Is there a complete gap above band 2 of a centred rectangular lattice with plane group c2mm?

An atom in the infinite continuum has H = −∇² + V with

V = −6 cos x cos y + 5 cos 2x.

The coordinates are the phases bᵢ·r of the conventional cell's reciprocal basis, so ∇² = ∂x² + 1.5∂y², with energies in units of ħ²b₁²/2m. Reciprocal vectors G = (h, j) have integer entries with h + j even, and |G|² = h² + 1.5j². Bound Δ = min E₃(k) − max E₂(k), over the whole Brillouin zone of the primitive cell.

Bounds are rounded outwards (lower ones down, upper ones up), and squared distances are rounded up. Percentages and bounds on Δ come from the printed numbers, unless marked “before rounding” or “by slope”.

Term by term V ≥ −(6×1 + 5×1) = −11, and subdividing the cell proves V ≥ v = −5.91.

Symmetry and time reversal leave 1/4 of the zone, a quadrilateral with corners Γ = (0, 0), (1, 0), (1, 1/6) and (0, 5/6), where |k|² ≤ 25/24. Plane waves up to a cutoff give upper bounds. On the rest H(k) ≥ d(G) = (|G| − |k|max)² − 5.91. If every d exceeds 0.6, subtracting Σ V|G⟩⟨G|V/(d − 0.6) over them (Schur) gives a lower matrix, whose levels below 0.6 are lower bounds at every k. Where a coarse search puts the edges, the two matrices give:

G² up to | waves | least d | E₂ at Γ | E₃ at (1, 0)
6 | 9 | (√10 − 1.02)² − 5.91 ≈ −1.3 | ≤ −0.915, no lower bound | ≤ 0.219, no lower bound
16 | 23 | (√22 − 1.02)² − 5.91 ≈ 7.6 | [−1.368, −1.324] | [−0.918, −0.756]
38.5 | 51 | (√40 − 1.02)² − 5.91 ≈ 22.2 | [−1.33679, −1.33663] | [−0.8248, −0.8231]
74.5 | 99 | (√82.5 − 1.02)² − 5.91 ≈ 59.1 | [−1.336715, −1.336714] | [−0.824318, −0.824317]

With 99 waves, the symmetry points and corners show that Δ ≤ −0.824 + 1.337 = 0.513:

k | levels for V = 0 | lower bands, roughly | E₂ | E₃
Γ | 0, 5/2 (×4) | −2.69 | [−1.337, −1.336] | [−0.715, −0.714]
(1/2, 1/2) | 5/8 (×2), 21/8 (×2) | −2.36 | [−2.143, −2.142] | [0.462, 0.463]
(1, 0) | 1 (×2), 3/2 (×2) | −2.48 | [−1.724, −1.723] | [−0.825, −0.824]
(1, 1/6) | 25/24 (×3) | −2.44 | [−1.873, −1.872] | [−0.614, −0.613]

In between, use that H(k) − |k|² is affine in k. Cut the domain into six cells and freeze the two lowest states of each centre. Their top Ritz value is at least E₂ and convex in k, so the corners prove E₂ ≤ −1.027:

corners | top Ritz value there
Γ, (1/2, 0), (1/2, 1/12) | −1.143, −1.472, −1.513
Γ, (1/2, 1/12), (1/2, 1/2) | −1.027, −1.486, −2.089
Γ, (1/2, 1/2), (0, 5/6) | −1.044, −2.009, −1.746
(1/2, 0), (1, 0), (1/2, 1/12) | −1.486, −1.650, −1.517
(1/2, 1/12), (1, 0), (1, 1/6) | −1.481, −1.658, −1.825
(1/2, 1/12), (1, 1/6), (1/2, 1/2) | −1.501, −1.778, −2.035

For E₃, cut the domain afresh, and in each cell add to the lower matrix a large multiple of the projector on the centre's two lowest states. That has rank two, so the least eigenvalue μ is still at most E₃. For any point c, μ − |k − c|² is concave in k, so its least value at the corners bounds the whole cell. With rounded entries this gives E₃ ≥ −1.036:

corners | μ there | c | squared distance to c | least difference
Γ, (1/2, 1/12), (1/2, 1/2) | −0.866, −0.748, 0.441 | (0.14, 0.02) | 0.021, 0.136, 0.476 | −0.887
Γ, (1/2, 1/2), (0, 5/12) | −0.923, 0.448, 0.413 | Γ | 0, 0.625, 0.261 | −0.923
Γ, (1, 0), (1/2, 1/12) | −0.722, −0.835, −0.727 | (0.56, 0) | 0.314, 0.194, 0.015 | −1.036
(0, 5/12), (1/2, 1/2), (0, 5/6) | 0.415, 0.396, −0.679 | (0, 5/6) | 0.261, 0.417, 0 | −0.679
(1/2, 1/12), (1, 0), (1, 1/6) | −0.704, −0.875, −0.648 | (0.91, 0.01) | 0.177, 0.009, 0.045 | −0.884
(1/2, 1/12), (1, 1/6), (1/2, 1/2) | −0.754, −0.650, 0.388 | (0.65, 0.11) | 0.024, 0.128, 0.251 | −0.778

Conversely, E₂ ≥ −1.3367142 at Γ and E₃ ≤ −0.8243171 at (1, 0), so Δ ≤ 0.5123971. The slack is the distance to that, as a share of its size. Now bisect the worst cell repeatedly, each half keeping its parent's bound if that is better. Here the corner values and distances aren't rounded. For comparison, the last column uses only that √(E + 5.91) has slope at most 1 in k, with at least as many cells.

cells | max E₂ ≤ | min E₃ ≥ | Δ ≥ | slack | time | Δ ≥, by slope
2 + 2 | −0.745 | −1.222 | −0.477 | 193% | 25 ms | −4.939
6 + 6 | −1.027 | −1.031 | −0.004 | 101% | 0.1 s | −2.695
24 + 24 | −1.323 | −0.830 | 0.493 | 3.8% | 0.5 s | −0.772
100 + 100 | −1.3367139 | −0.8243180 | 0.5123959 | 0.00023% | 2.0 s | 0.103

So 0.5123959 ≤ Δ ≤ 0.5123971, and the gap is complete. Before rounding, the cutoff's uncertainty in the two levels behind the upper bound makes up 67% of this interval. Discarding the cells whose bounds rule them out puts the maximum within 0.0034 of Γ and the minimum within 0.0033 of (1, 0), up to symmetry, so the gap is indirect.

The same proof at other depths gives:

V scaled by | max E₂ | min E₃ | Δ
0.25 | [1.706, 1.707] | [1.280, 1.281] | [−0.427, −0.425]
0.5 | [0.750, 0.751] | [0.737, 0.738] | [−0.014, −0.012]
0.75 | [−0.273, −0.272] | [0.009, 0.010] | [0.281, 0.283]
1 | [−1.3367142, −1.3367139] | [−0.8243180, −0.8243171] | [0.5123959, 0.5123971]

The gap opens between 0.5 and 0.75 times this depth.